Contact forces on a line: energy bounds for AABB and AAABB with masses 1 : 6

Particles on a continuous line, at zero total momentum, have H = Σpᵢ²/2mᵢ − Σgᵢⱼ δ(xᵢ − xⱼ), with ħ = 1, masses m_A = 1 and m_B = 6, and couplings g_AA = 1, g_AB = 2 and g_BB = −1. Like particles are bosons. Bound the bottom E of the spectrum of AABB and AAABB, and test its stability.

Bounds given as decimals are rounded outwards (lower ones down, upper ones up), and decimal values of ε down. Percentages come from the printed numbers.

Pairs. If the kinetic energy is shared out as Σaᵢⱼpᵢⱼ², with pᵢⱼ conjugate to xᵢ − xⱼ, each attractive pair contributes at least −g²/4a. With μ the reduced mass, the naive a = 1/[2μ(N − 1)], for N particles, drops the pairs' overall motion, and Hall and Post's a = (mᵢ + mⱼ)/(2μΣm) does not. Their optimized version also mixes spectators' momenta into each pᵢⱼ (particles are numbered alphabetically). Percentages are gaps to the best upper bound, relative to its size.
For AABB, the attractive pairs AA and AB get a = (1/3, 7/36) and E ≥ −3/4 + 4 × (−36/7) = −597/28 (142%), or a = (1/7, 7/24) and E ≥ −7/4 + 4 × (−24/7) = −433/28 (75%). With p₁₂ = (p₁ − p₂)/2 and p₁₃ = (p₁ − p₃)/2 − (7/29)p₂ − (9/58)p₄, the shares can be a = (0.23205, 0.34929), rounded down, and E ≥ −12.530 (42%).
For AAABB, the attractive pairs AA and AB get a = (1/4, 7/48) and E ≥ 3 × (−1) + 6 × (−48/7) = −309/7 (159%), or a = (2/15, 49/180) and E ≥ 3 × (−15/8) + 6 × (−180/49) ≥ −27.67 (62%). With p₁₂ = (p₁ − p₂)/2 and p₁₄ = (p₁ − p₄)/2 − (31/116)(p₂ + p₃) − (23/116)p₅, the shares can be a = (0.18856, 0.30457), rounded down, and E ≥ −23.68 (39%).

Orderings. Cut space into the orderings of the particles, and split each contact's g into shares y and y′ for the two orderings that meet there. In one ordering, give the particles numbers u that step up by y from left to right. Completing the squares |∂ᵢΨ + 2mᵢuᵢΨ|², with Σmu shifted to 0, absorbs those shares and leaves the energy ε = −2[Σmu² − (Σmu)²/Σm], so E ≥ min ε. One choice is y = g/2. Another is Barta's, 2mᵢuᵢ = −∂ᵢ ln ψ for ψ = exp(−Σκᵢⱼ|xᵢ − xⱼ|) with κ = μg, and then ε is ψ's local energy. Mirror images are counted together.
For AABB, κ = 1/2 (AA), 12/7 (AB) and −3 (BB).
ordering | ε for y = g/2 | 2mu from ψ | its ε
AABB | −145/28 | −55/14, −41/14, 45/7, 3/7 | −433/28
ABAB | −220/7 | −55/14, 3, 1/2, 3/7 | −241/28
ABBA | −15/4 | −55/14, 3, −3, 55/14 | −16.934
BAAB | −151/4 | −3/7, −1/2, 1/2, 3/7 | −0.281
Halving is limited by BAAB, where u = (0, 1, 3/2, 5/2) and E ≥ −2[163/4 − (35/2)²/14] = −151/4 (328%). Barta's choice is limited by ABBA, and gives E ≥ −16.934 (92%).
For AAABB, κ = 1/2 (AA), 12/7 (AB) and −3 (BB).
ordering | ε for y = g/2 | 2mu from ψ | its ε
AAABB | −10 | −31/7, −24/7, −17/7, 57/7, 15/7 | −2405/98
AABAB | −209/5 | −31/7, −24/7, 33/7, 1, 15/7 | −1805/98
AABBA | −20/3 | −31/7, −24/7, 33/7, −9/7, 31/7 | −2693/98
ABAAB | −236/5 | −31/7, 9/7, 0, 1, 15/7 | −1061/98
ABABA | −40 | −31/7, 9/7, 0, −9/7, 31/7 | −1949/98
BAAAB | −55 | −15/7, −1, 0, 1, 15/7 | −173/98
Halving is limited by BAAAB, where u = (0, 1, 3/2, 2, 3) and E ≥ −2[245/4 − (45/2)²/15] = −55 (223%). Barta's choice is limited by AABBA, and gives E ≥ −2693/98 (61%).

Best shares. Maximizing min ε, with y + y′ ≥ g at each contact, is a convex problem, whose solution is rounded here. The last column compares its multipliers with the orderings' probabilities in the best one-term trial state, each rounded so that they add up to 1. For AABB:
ordering | y | ε | probability
AABB | 0.5, 1.57, −0.45 | −10.188 | 0.341 / 0.236
ABAB | 1.61, 0.43, 0.28 | −10.248 | 0.296 / 0.382
ABBA | 1.72, −0.49, 1.72 | −10.144 | 0.293 / 0.202
BAAB | 0.39, 0.5, 0.39 | −10.081 | 0.070 / 0.180
So E ≥ −10.248, and with six decimals in y, E ≥ −10.185 (16%, 0.06 s).
For AAABB:
ordering | y | ε | probability
AAABB | 0.5, 0.5, 1.56, −0.5 | −18.23 | 0.157 / 0.118
AABAB | 0.5, 1.59, 0.44, 0.14 | −18.21 | 0.178 / 0.184
AABBA | 0.5, 1.71, −0.5, 1.86 | −18.20 | 0.350 / 0.258
ABAAB | 1.65, 0.41, 0.5, 0.27 | −18.08 | 0.137 / 0.214
ABABA | 1.73, 0.29, 0.29, 1.73 | −18.34 | 0.150 / 0.150
BAAAB | 0.35, 0.5, 0.5, 0.35 | −18.34 | 0.028 / 0.076
So E ≥ −18.34, and with six decimals in y, E ≥ −18.22 (7.0%, 0.03 s).

Upper bounds. The state exp(−Σ c × gap between neighbours) is continuous if each rate c depends only on the two groups that the gap separates, and an ordering then has weight Π1/c, as does its mirror image.
For AABB, ψ has c = 55/14 (A|ABB), 3/7 (B|AAB), 48/7 (AA|BB) and 13/14 (AB|AB), and the weighted mean of its unrounded ε gives E ≤ −2.236. Rates (3.5, 3.7, 6.3, 3.9) give −8.356, and a sum of six such terms gives −8.812 (1.9 s).
For AAABB, ψ has c = 31/7 (A|AABB), 15/7 (B|AAAB), 55/7 (AA|ABB), 22/7 (AB|AAB) and 72/7 (BB|AAA), and the weighted mean of its ε gives E ≤ −11.08. Rates (4, 5.6, 7.3, 6.3, 9.8) give −16.50, and a sum of six such terms gives −17.03 (1.1 s).

Result. The same method bounds the fragments, whose energies are the break-up thresholds. For AABB, −10.185 ≤ E ≤ −8.812. The thresholds obey E(AAB) ≥ −4.497, E(ABB) ≥ −4.270, E(AB) + E(AB) ≥ −3.429 and E(BB) + E(AA) ≥ −0.250, so AABB is stable by at least 4.3. For AAABB, −18.22 ≤ E ≤ −17.03. The thresholds obey E(AABB) ≥ −10.19, E(AAAB) ≥ −8.60, E(AAB) + E(AB) ≥ −6.22 and E(ABB) + E(AA) ≥ −4.52, and the rest are no lower than the last, so AAABB is stable by at least 6.8.